Thermal magnetization of the spin-½ Ising antiferromagnet in a tilted field on the honeycomb lattice at T = 4

The infinite honeycomb lattice has sites A and B in each cell (x,y). The bonds are A–B, A–B(−1,0), A–B(0,−1) and their translates, where a bare letter means cell 0. Each site has Pauli matrices X, Y, Z, and H is the sum of ZᵢZⱼ over bonds and −2 Xᵢ − 2 Zᵢ over sites. Bound ⟨Z₁⟩, where spin 1 is on A, in any equilibrium state at temperature T = 4 that has all of H's symmetries.

Bounds are rounded outwards (lower ones down, upper ones up), unless marked "about". Gaps come from the printed numbers.

In equilibrium no local operator a can lower the free energy, which gives the energy–entropy balance ⟨a†[H,a]⟩/T ≥ ⟨a†a⟩ ln(⟨a†a⟩/⟨aa†⟩). The right side is convex, and so at least its tangent (1 + t)⟨a†a⟩ − c⟨aa†⟩ whenever c ≥ eᵗ.

Number the nearby sites 2 = B, 3 = B(−1,0), 4 = B(0,−1), 5 = A(1,0), 6 = A(0,1). Then [H, X₁] = 2iY₁Z₂ + 2iY₁Z₃ + 2iY₁Z₄ − 4iY₁ and [H, Z₁] = 4iY₁, and so on. Symmetry, with complex conjugation, reduces the averages needed below to m₁ = ⟨Z₁⟩, m₂ = ⟨Z₁Z₂⟩, m₃ = ⟨X₁⟩, m₄ = ⟨Z₁Z₂Z₃⟩, m₅ = ⟨Z₂Z₃⟩, m₆ = ⟨X₁Z₂⟩ and m₇ = ⟨X₁X₂⟩. Each inequality is scaled to whole numbers.

For a lower bound:
a = X₂ + iY₂ + Z₁X₂ + iZ₁Y₂ has ⟨a†a⟩ = 4 − 4m₂, ⟨aa†⟩ = 4 + 8m₁ + 4m₂ and ⟨a†[H,a]⟩ = −8 + 16m₁ − 8m₂ + 16m₃ − 16m₄ + 16m₅, and with t = 1/4, c = 9/7 gives −13 + 100m₁ + 57m₂ + 28m₃ − 28m₄ + 28m₅ ≥ 0.
a = X₁X₂ + iX₁Y₂ + iY₁X₂ − Y₁Y₂ has ⟨a†a⟩ = 4 − 8m₁ + 4m₂, ⟨aa†⟩ = 4 + 8m₁ + 4m₂ and ⟨a†[H,a]⟩ = −32 + 96m₁ − 64m₂ + 16m₃ + 32m₄ − 32m₅ − 16m₆, and with t = −1/2, c = 5/8 gives −15 + 66m₁ − 31m₂ + 8m₃ + 16m₄ − 16m₅ − 8m₆ ≥ 0.
a = −iY₂ − Z₂ − iZ₁Y₂ − Z₁Z₂ has ⟨a†a⟩ = 4 + 4m₁ + 4m₃ + 4m₆, ⟨aa†⟩ = 4 + 4m₁ − 4m₃ − 4m₆ and ⟨a†[H,a]⟩ = 16 + 20m₁ − 4m₂ + 24m₃ − 8m₄ + 16m₆ + 8m₇, and with t = 3/2, c = 9/2 gives 12 + 13m₁ − m₂ − 22m₃ − 2m₄ − 24m₆ + 2m₇ ≥ 0.
Stationarity, ⟨[H, Y₂]⟩ = 0, gives 2m₁ − 2m₃ + 3m₆ = 0.
Added with weights 5, 9, 4, 56, these make −152 + 1258m₁ + 2m₂ + 12m₃ − 4m₄ − 4m₅ + 8m₇ ≥ 0. As no m exceeds 1 in size, m₁ ≥ 61/629, about 0.097.

For an upper bound:
a = X₂ − iY₂ has ⟨a†a⟩ = 2 + 2m₁, ⟨aa†⟩ = 2 − 2m₁ and ⟨a†[H,a]⟩ = 8 − 4m₁ − 12m₂ + 4m₃, and with t = 1, c = 11/4 gives 7 − 21m₁ − 6m₂ + 2m₃ ≥ 0.
a = X₂ − iY₂ − Z₂ has ⟨a†a⟩ = 3 + 2m₁ + 2m₃, ⟨aa†⟩ = 3 − 2m₁ − 2m₃ and ⟨a†[H,a]⟩ = 16 − 12m₂ + 12m₃ − 6m₆, and with t = 3/2, c = 9/2 gives 20 − 28m₁ − 6m₂ − 22m₃ − 3m₆ ≥ 0.
The positive operator (1 − Z₃)(1 − Z₁) gives 1 − 2m₁ + m₂ ≥ 0.
Added with weights 10, 1, 65, these make 155 − 368m₁ − m₂ − 2m₃ − 3m₆ ≥ 0. As no m exceeds 1 in size, m₁ ≤ 7/16, about 0.438.

Imposing this for every a on k connected sites, at 12 equally spaced t up to ±2.2, with stationarity and positive density matrices on k + 1 sites, is a semidefinite program. Gaps are relative to the last interval's midpoint, 0.241.
k | shapes of k sites | unknown averages | m₁ ≥ | m₁ ≤ | gap | time
1 | 1 | 6 | −0.011 | 0.371 | 159% | 0.07 s
2 | 1 | 20 | 0.186 | 0.288 | 42% | 0.2 s
3 | 1 | 128 | 0.208 | 0.273 | 27% | 3 s

At k = 3, the range is [−0.921, 0.459] without the balance inequalities, [0.197, 0.346] with only the negative t, [0.171, 0.274] with only the positive t, and [0.204, 0.276] with four t up to ±1.8. Leaving out stationarity gives [0.175, 0.310]. At other temperatures, with the t spaced to suit, it is [0.099, 0.108] at T = 16, [0.158, 0.184] at T = 8, [0.225, 0.332] at T = 2 and [0.237, 0.347] at T = 1.